Anisotropic intensity-dependent Rabi model with a Stark term: which of two sectors lies lower

A doublet (σz = ±1, σ₊ = σ₋† = |↑⟩⟨↓|) couples to an untruncated oscillator a. In units of a's quantum,
H = a†a + 0.1σz + 0.25σz a†a + 0.6(a√(a†a)σ₊ + √(a†a)a†σ₋) + 0.3(√(a†a)a†σ₊ + a√(a†a)σ₋).
E₁ is the lowest energy among the states that H connects to |0,↓⟩ (no quanta), and E₂ the same for |0,↑⟩. Enclose E₂ − E₁.

Bounds are rounded outwards (lower ones down, upper ones up), and pivots are rounded down. Gaps come from the printed numbers.

First sector. a√(a†a)σ₊ annihilates |0,↓⟩, and √(a†a)a†σ₊ and √(a†a)a†σ₋ alternately generate |0,↓⟩, |1,↑⟩, |2,↓⟩, |3,↑⟩, |4,↓⟩, …. In this chain d(n) = ⟨n|H|n⟩ and β(n) = ⟨n−1|H|n⟩², counting sites from 0.
|2j,↓⟩: d(2j) = 2j − 0.1 − 0.25(2j) = 1.5j − 0.1, β(2j) = 0.36(2j)².
|2j+1,↑⟩: d(2j+1) = (2j+1) + 0.1 + 0.25(2j+1) = 2.5j + 1.35, β(2j+1) = 0.09(2j+1)².
Thus d = −0.1, 1.35, 1.4, 3.85, 2.9, 6.35, 4.4, 8.85, … and β = 0, 0.09, 1.44, 0.81, 5.76, 2.25, 12.96, 4.41, ….

Second sector. a√(a†a)σ₋ annihilates |0,↑⟩, and √(a†a)a†σ₋ and √(a†a)a†σ₊ alternately generate |0,↑⟩, |1,↓⟩, |2,↑⟩, |3,↓⟩, |4,↑⟩, ….
|2j,↑⟩: d(2j) = 2j + 0.1 + 0.25(2j) = 2.5j + 0.1, β(2j) = 0.09(2j)².
|2j+1,↓⟩: d(2j+1) = (2j+1) − 0.1 − 0.25(2j+1) = 1.5j + 0.65, β(2j+1) = 0.36(2j+1)².
Thus d = 0.1, 0.65, 2.6, 2.15, 5.1, 3.65, 7.6, 5.15, … and β = 0, 0.36, 0.36, 3.24, 1.44, 9, 3.24, 17.64, ….

In the second sector, ψ = (50, −40, 17, −16, 7, −6, 2, −2) has Σψ² = 4738 and Σdψ² = 250 + 1040 + 751.4 + 550.4 + 249.9 + 131.4 + 30.4 + 20.6 = 3024.1, and the links subtract 2(2000√0.36 + 680√0.36 + 272√3.24 + 112√1.44 + 42√9 + 12√3.24 + 4√17.64) ≥ 4792.8, so ⟨H⟩ ≤ (3024.1 − 4792.8)/4738 ≤ −0.373. For any weight q > 0, a link can lower the energy by at most qψ(n)² + (β/q)ψ(n−1)², by a completed square. So H ≥ diag R, with R(n) = d(n) − q(n) − β(n+1)/q(n+1) and q(0) = 0. In the first sector, q(2j) = 0.5(2j) and q(2j+1) = 0.4(2j+1) give
R(2j) = 1.5j − 0.1 − 0.5(2j) − 0.225(2j+1) = 0.05j − 0.325,
R(2j+1) = 2.5j + 1.35 − 0.4(2j+1) − 0.72(2j+2) = 0.26j − 0.49.
Beyond site 10, R(n) ≥ R(12) = −0.025 ≥ x = −0.291, so there the pivots of H − x, eliminated inwards by p(n) = d(n) − x − β(n+1)/p(n+1), are at least q(n). From q(11) = 4.4, rounding down:
p(10): 7.691 − 10.89/4.4 → 5.216
p(9): 11.641 − 36/5.216 → 4.739
p(8): 6.191 − 7.29/4.739 → 4.652
p(7): 9.141 − 23.04/4.652 → 4.188
p(6): 4.691 − 4.41/4.188 → 3.637
p(5): 6.641 − 12.96/3.637 → 3.077
p(4): 3.191 − 2.25/3.077 → 2.459
p(3): 4.141 − 5.76/2.459 → 1.798
p(2): 1.691 − 0.81/1.798 → 1.24
p(1): 1.641 − 1.44/1.24 → 0.479
p(0): 0.191 − 0.09/0.479 → 0.003
All are positive, so E₁ ≥ −0.291 > −0.373 ≥ E₂.

Conversely, for E₁, ψ = (50, −31, 30, −15, 15, −7, 7, −3, 3, −1, 1) has Σψ² = 4929 and Σdψ² = −250 + 1297.35 + 1260 + 866.25 + 652.5 + 311.15 + 215.6 + 79.65 + 53.1 + 11.35 + 7.4 = 4504.35, and the links subtract 2(1550√0.09 + 930√1.44 + 450√0.81 + 225√5.76 + 105√2.25 + 49√12.96 + 21√4.41 + 9√23.04 + 3√7.29 + 1√36) ≥ 5922.6, so ⟨H⟩ ≤ (4504.35 − 5922.6)/4929 ≤ −0.287. For E₂, q(2j) = 0.625(2j) and q(2j+1) = 0.6(2j+1) give
R(2j) = 2.5j + 0.1 − 0.625(2j) − 0.6(2j+1) = 0.05j − 0.5,
R(2j+1) = 1.5j + 0.65 − 0.6(2j+1) − 0.144(2j+2) = 0.012j − 0.238.
Beyond site 7, R(n) ≥ R(8) = −0.3 ≥ x = −0.376, and from q(8) = 5:
p(7): 5.526 − 5.76/5 → 4.374
p(6): 7.976 − 17.64/4.374 → 3.943
p(5): 4.026 − 3.24/3.943 → 3.204
p(4): 5.476 − 9/3.204 → 2.667
p(3): 2.526 − 1.44/2.667 → 1.986
p(2): 2.976 − 3.24/1.986 → 1.344
p(1): 1.026 − 0.36/1.344 → 0.758
p(0): 0.476 − 0.36/0.758 → 0.001
Hence 0.082 ≤ E₁ − E₂ ≤ −0.287 + 0.376 = 0.089.

With more digits, and the two gaps' sum relative to the splitting of about 0.0867:
last site kept | E₁ | E₂ | both gaps/splitting | decided | time
1 | [−0.40, −0.15] | [−0.45, −0.28] | 4.8 | no | 6 ms
4 | [−0.319, −0.270] | [−0.378, −0.363] | 0.74 | yes | 8 ms
8 | [−0.2912, −0.2870] | [−0.37532, −0.37453] | 0.058 | yes | 7 ms
12 | [−0.28864, −0.28838] | [−0.375223, −0.375183] | 0.0035 | yes | 9 ms
17 | [−0.2884773, −0.2884715] | [−0.37521861, −0.37521795] | 7.5e-5 | yes | 9 ms
So −0.0867472 ≤ E₂ − E₁ ≤ −0.0867406 from the last row, against 0.2 without the coupling. The last row's upper states have ⟨a†a⟩ ≈ 1.03 and ⟨σz⟩ ≈ −0.486, against ⟨a†a⟩ ≈ 0.744 and ⟨σz⟩ ≈ 0.209 (uncertified).

With the couplings scaled by λ:
λ | E₂ − E₁
0.25 | [0.165, 0.166]
0.5 | [0.0796, 0.0797]
0.75 | [−0.0249, −0.0248]
1 | [−0.0868, −0.0867]
Both levels are continuous in λ, so they cross between λ = 0.5 and 0.75.